Temple's inequality for hard-core bosons on an open ladder of three rungs

The bonds ⟨ij⟩ are 1–2, 1–3, 2–4, 3–4, 3–5, 4–6, 5–6. N bosons, at most one to a site, have H = Σ [V nᵢnⱼ − t(bᵢ†bⱼ + bⱼ†bᵢ)]. Enclose the lowest eigenvalue E₀ for
  (a) N = 3; t = 1 on 3–4, 2 on 1–2, 5–6 and 3 elsewhere; V = 3 on 3–4 and 6 elsewhere
  (b) N = 3; t = 1 on 1–2, 5–6 and 2 elsewhere; V = 8 on 3–4 and 2 elsewhere
  (c) N = 3; t = 1; V = 8

Bounds on energies and overlaps are rounded outwards (lower ones down, upper ones up). Percentages come from the rounded numbers as printed.

(a) No off-diagonal element is positive, so by Perron–Frobenius some ground state is nonnegative and has every symmetry. Up to the site permutations (1 5)(2 6) and (1 2)(3 4)(5 6), the amplitudes (with their weights) are ψ₁ on 111000 (4), ψ₂ on 110010 (4), ψ₃ on 101100 (4), ψ₄ on 101010 (2), ψ₅ on 101001 (4), ψ₆ on 100110 (2). The weight w counts the configurations that share an amplitude. H is symmetric for the squared norm Σ wψ², and ⟨H⟩ = Σ wψ(Hψ)/Σ wψ². On the amplitudes, H acts as
  (Hψ)₁ = 11ψ₁ − 3ψ₂ − 3ψ₃
  (Hψ)₂ = −3ψ₁ + 4ψ₂ − 3ψ₅ − 3ψ₆
  (Hψ)₃ = −3ψ₁ + 7ψ₃ − 3ψ₅ − 3ψ₆
  (Hψ)₄ = 12ψ₄ − 4ψ₅ − ψ₆
  (Hψ)₅ = −3ψ₂ − 3ψ₃ − 2ψ₄ + 5ψ₅ − 2ψ₆
  (Hψ)₆ = −6ψ₂ − 6ψ₃ − ψ₄ − 4ψ₅

Delete row and column 6. What is left maps (2, 3, 2, 1, 3) to (7, −3, −1, 0, −2), so none of its levels is below the smallest entry-by-entry ratio of the second vector to the first (Barta). By interlacing, the second level of these equations is at least β = −1. Then ⟨(H − E₀)(H − β)⟩ ≥ 0 gives E₀ ≥ ⟨H⟩ − σ²/(β − ⟨H⟩), for a state of variance σ² with ⟨H⟩ < β (Temple), while E₀ ≤ ⟨H⟩.

ψ = (1, 2, 1, 1, 2, 4) has Hψ = (2, −13, −14, 0, −9, −27), and
  ⟨ψ|ψ⟩ = 4 + 16 + 4 + 2 + 16 + 32 = 74
  ⟨ψ|Hψ⟩ = 8 − 104 − 56 − 72 − 216 = −440
  ⟨Hψ|Hψ⟩ = 16 + 676 + 784 + 324 + 1458 = 3258
So ⟨H⟩ = −440/74 = −220/37 ≤ −5.9459 and σ² = 3258/74 − (440/74)² ≈ 8.6728. In terms of the three sums, Temple's bound is (β⟨ψ|Hψ⟩ − ⟨Hψ|Hψ⟩)/(β⟨ψ|ψ⟩ − ⟨ψ|Hψ⟩), so E₀ ≥ [440 − 3258]/[−74 + 440] = −1409/183 ≥ −7.6995.

ψ = (2, 7, 5, 2, 6, 15) has Hψ = (−14, −41, −34, −15, −40, −98), and
  ⟨ψ|ψ⟩ = 16 + 196 + 100 + 8 + 144 + 450 = 914
  ⟨ψ|Hψ⟩ = −112 − 1148 − 680 − 60 − 960 − 2940 = −5900
  ⟨Hψ|Hψ⟩ = 784 + 6724 + 4624 + 450 + 6400 + 19208 = 38190
So ⟨H⟩ = −5900/914 = −2950/457 ≤ −6.4551 and σ² = 38190/914 − (5900/914)² ≈ 0.1145. Then E₀ ≥ [5900 − 38190]/[−914 + 5900] ≥ −6.4762. This state's squared overlap with the ground state is at least (β − ⟨H⟩)/(β − E₀) (Eckart), and so by the lower bound at least 0.996.

Hence −6.4762 ≤ E₀ ≤ −6.4551, a gap of 0.33% of the trial energy's depth below the best unsymmetrized configuration (at 0). Numerically (uncertified) E₀ ≈ −6.4643, so the lower bound has 56% of the slack.

(b) Now
  (Hψ)₁ = 2ψ₁ − 2ψ₂ − 2ψ₃
  (Hψ)₂ = −2ψ₁ + ψ₂ − 2ψ₅ − 2ψ₆
  (Hψ)₃ = −2ψ₁ + 9ψ₃ − 2ψ₅ − 2ψ₆
  (Hψ)₄ = 4ψ₄ − 2ψ₅ − 2ψ₆
  (Hψ)₅ = −2ψ₂ − 2ψ₃ − ψ₄ − ψ₆
  (Hψ)₆ = −4ψ₂ − 4ψ₃ − 2ψ₄ − 2ψ₅

Delete row and column 6. What is left maps (2, 3, 1, 1, 3) to (−4, −7, −1, −2, −9), so β = −3.

ψ = (1, 2, 1, 1, 2, 4) has Hψ = (−4, −12, −5, −8, −11, −18), and
  ⟨ψ|ψ⟩ = 4 + 16 + 4 + 2 + 16 + 32 = 74
  ⟨ψ|Hψ⟩ = −16 − 96 − 20 − 16 − 88 − 144 = −380
  ⟨Hψ|Hψ⟩ = 64 + 576 + 100 + 128 + 484 + 648 = 2000
So ⟨H⟩ = −380/74 = −190/37 ≤ −5.1351 and σ² = 2000/74 − (380/74)² ≈ 0.6574. Then E₀ ≥ [−3·(−380) − 2000]/[−3·74 + 380] = −430/79 ≥ −5.4431.

ψ = (3, 7, 3, 4, 7, 12) has Hψ = (−14, −37, −17, −22, −36, −62), and
  ⟨ψ|ψ⟩ = 36 + 196 + 36 + 32 + 196 + 288 = 784
  ⟨ψ|Hψ⟩ = −168 − 1036 − 204 − 176 − 1008 − 1488 = −4080
  ⟨Hψ|Hψ⟩ = 784 + 5476 + 1156 + 968 + 5184 + 7688 = 21256
So ⟨H⟩ = −4080/784 = −255/49 ≤ −5.2040 and σ² = 21256/784 − (4080/784)² ≈ 0.0298. Then E₀ ≥ [−3·(−4080) − 21256]/[−3·784 + 4080] = −1127/216 ≥ −5.2176. This state's squared overlap with the ground state is at least 0.993.

Hence −5.2176 ≤ E₀ ≤ −5.2040, a gap of 0.26% of the trial energy's depth below the best unsymmetrized configuration (at 0). Numerically E₀ ≈ −5.2067, so the lower bound has 80% of the slack.

(c) Now
  (Hψ)₁ = 15ψ₁ − ψ₂ − ψ₃
  (Hψ)₂ = −ψ₁ + 7ψ₂ − ψ₅ − ψ₆
  (Hψ)₃ = −ψ₁ + 15ψ₃ − ψ₅ − ψ₆
  (Hψ)₄ = 16ψ₄ − 2ψ₅ − ψ₆
  (Hψ)₅ = −ψ₂ − ψ₃ − ψ₄ + 7ψ₅ − ψ₆
  (Hψ)₆ = −2ψ₂ − 2ψ₃ − ψ₄ − 2ψ₅

Delete row and column 6. What is left maps (1, 5, 1, 1, 5) to (9, 29, 9, 6, 28), so β = 28/5.

ψ = (0, 1, 0, 0, 1, 4) has Hψ = (−1, 2, −5, −6, 2, −4), and
  ⟨ψ|ψ⟩ = 4 + 4 + 32 = 40
  ⟨ψ|Hψ⟩ = 8 + 8 − 32 = −16
  ⟨Hψ|Hψ⟩ = 4 + 16 + 100 + 72 + 16 + 32 = 240
So ⟨H⟩ = −16/40 = −2/5 = −0.4 and σ² = 240/40 − (16/40)² = 5.84. Then E₀ ≥ [(28/5)·(−16) − 240]/[(28/5)·40 + 16] = −103/75 ≥ −1.3734.

ψ = (0, 2, 1, 1, 2, 13) has Hψ = (−3, −1, 0, −1, −3, −11), and
  ⟨ψ|ψ⟩ = 16 + 4 + 2 + 16 + 338 = 376
  ⟨ψ|Hψ⟩ = −8 − 2 − 24 − 286 = −320
  ⟨Hψ|Hψ⟩ = 36 + 4 + 2 + 36 + 242 = 320
So ⟨H⟩ = −320/376 = −40/47 ≤ −0.8510 and σ² = 320/376 − (320/376)² ≈ 0.1268. Then E₀ ≥ [(28/5)·(−320) − 320]/[(28/5)·376 + 320] = −330/379 ≥ −0.8708. This state's squared overlap with the ground state is at least 0.996.

Hence −0.8708 ≤ E₀ ≤ −0.8510, a gap of 2.3% of the trial energy's depth below the best unsymmetrized configuration (at 0). Numerically E₀ ≈ −0.8598, so the lower bound has 56% of the slack.